Euler–Rayleigh sums for a confined well in three dimensions

(a) A particle in three dimensions is kept in r < 1, with ∂ψ/∂n = −4ψ at r = 1. It has H = p² − λv, with ħ = 1 and v = 2 − r³. Enclose the coupling λ₁ above which it has a negative level. Also bound the next such coupling λ₂ with the same symmetry.
(b) As in (a), with v = 3 − r³.
(c) As in (a), with v = 4 − r³.

Bounds are rounded outwards (lower ones down, upper ones up). Gaps and percentages come from the rounded numbers as printed.

(a) The lowest state f is radial. Here ∇²f = f″ + 2f′/r, with weight r². The wall sets f′(1) = −4f(1). The regular solution of −∇²f = λvf is Σ(−λ)ᵏfₖ, with f₀ = 1, and each rⁿ in vfₖ puts rⁿ⁺²/((n + 2)(n + 3)) into fₖ₊₁. With cₖ = fₖ(1) + fₖ′(1)/4, Σ(−λ)ᵏcₖ is entire of order ½ and equals Π(1 − λ/λⱼ). Newton's identities give sₖ = Σλⱼ⁻ᵏ, and sₖ^(−1/k) < λ₁ < sₖ₋₁/sₖ.

Order 1:
  f₁ = r²/3 − r⁵/30
  c₁ = 1/2 − 3/40 = 17/40
  s₁ = c₁ = 17/40
so λ₁ ≥ 2.35.

Order 2:
  f₂ = r⁴/30 − r⁷/140 + r¹⁰/3300
  c₂ = 1/15 − 11/560 + 7/6600 = 1481/30800
  s₂ = c₁s₁ − 2c₂ = 289/1600 − 1481/15400 = 2081/24640
so λ₁ ≥ 3.44 and λ₁ ≤ 5.033.

Order 3:
  f₃ = r⁶/630 − r⁹/1890 + 179r¹²/3603600 − r¹⁵/792000
  c₃ = 1/252 − 13/7560 + 179/900900 − 19/3168000 = 2111453/864864000
  s₃ = c₁s₂ − c₂s₁ + 3c₃ = 35377/985600 − 25177/1232000 + 2111453/288288000 = 2627123/115315200
so λ₁ ≥ 3.527 and λ₁ ≤ 3.708.

So 3.527 ≤ λ₁ ≤ 3.708, a gap of 5.1% of λ₁ itself. Numerically (uncertified) λ₁ ≈ 3.5403. On the same scale the lower bounds 2.350, 3.440 and 3.527 miss it by 34%, 2.8% and 0.38%, and the upper bounds 5.033 and 3.708 by 42% and 4.7%.

Removing the first term from s₂, which works best, gives λ₂ ≥ (2081/24640 − 1/3.708²)^(−1/2) ≥ 9.2, against about 16.4 (uncertified).

(b) Order 1:
  f₁ = r²/2 − r⁵/30
  c₁ = 3/4 − 3/40 = 27/40
  s₁ = c₁ = 27/40
so λ₁ ≥ 1.481.

Order 2:
  f₂ = 3r⁴/40 − 3r⁷/280 + r¹⁰/3300
  c₂ = 3/20 − 33/1120 + 7/6600 = 22471/184800
  s₂ = c₁s₁ − 2c₂ = 729/1600 − 22471/92400 = 15703/73920
so λ₁ ≥ 2.169 and λ₁ ≤ 3.178.

Order 3:
  f₃ = 3r⁶/560 − r⁹/840 + 179r¹²/2402400 − r¹⁵/792000
  c₃ = 3/224 − 13/3360 + 179/600600 − 19/3168000 = 2829791/288288000
  s₃ = c₁s₂ − c₂s₁ + 3c₃ = 141327/985600 − 202239/2464000 + 2829791/96096000 = 3488741/38438400
so λ₁ ≥ 2.2251 and λ₁ ≤ 2.3406.

So 2.2251 ≤ λ₁ ≤ 2.3406, a gap of 5.2% of λ₁ itself. Numerically (uncertified) λ₁ ≈ 2.23348. On the same scale the lower bounds 1.4810, 2.1690 and 2.2251 miss it by 34%, 2.9% and 0.38%, and the upper bounds 3.1780 and 2.3406 by 42% and 4.8%.

Removing the first term from s₂, which works best, gives λ₂ ≥ (15703/73920 − 1/2.3406²)^(−1/2) ≥ 5.7, against about 10.2 (uncertified).

(c) Order 1:
  f₁ = 2r²/3 − r⁵/30
  c₁ = 1 − 3/40 = 37/40
  s₁ = c₁ = 37/40
so λ₁ ≥ 1.081.

Order 2:
  f₂ = 2r⁴/15 − r⁷/70 + r¹⁰/3300
  c₂ = 4/15 − 11/280 + 7/6600 = 1759/7700
  s₂ = c₁s₁ − 2c₂ = 1369/1600 − 1759/3850 = 1965/4928
so λ₁ ≥ 1.583 and λ₁ ≤ 2.32.

Order 3:
  f₃ = 4r⁶/315 − 2r⁹/945 + 179r¹²/1801800 − r¹⁵/792000
  c₃ = 2/63 − 13/1890 + 179/450450 − 19/3168000 = 21845693/864864000
  s₃ = c₁s₂ − c₂s₁ + 3c₃ = 14541/39424 − 65083/308000 + 21845693/288288000 = 26903627/115315200
so λ₁ ≥ 1.6243 and λ₁ ≤ 1.7092.

So 1.6243 ≤ λ₁ ≤ 1.7092, a gap of 5.2% of λ₁ itself. Numerically (uncertified) λ₁ ≈ 1.63052. On the same scale the lower bounds 1.0810, 1.5830 and 1.6243 miss it by 34%, 2.9% and 0.38%, and the upper bounds 2.3200 and 1.7092 by 42% and 4.8%.

Removing the first term from s₂, which works best, gives λ₂ ≥ (1965/4928 − 1/1.7092²)^(−1/2) ≥ 4.2, against about 7.45 (uncertified).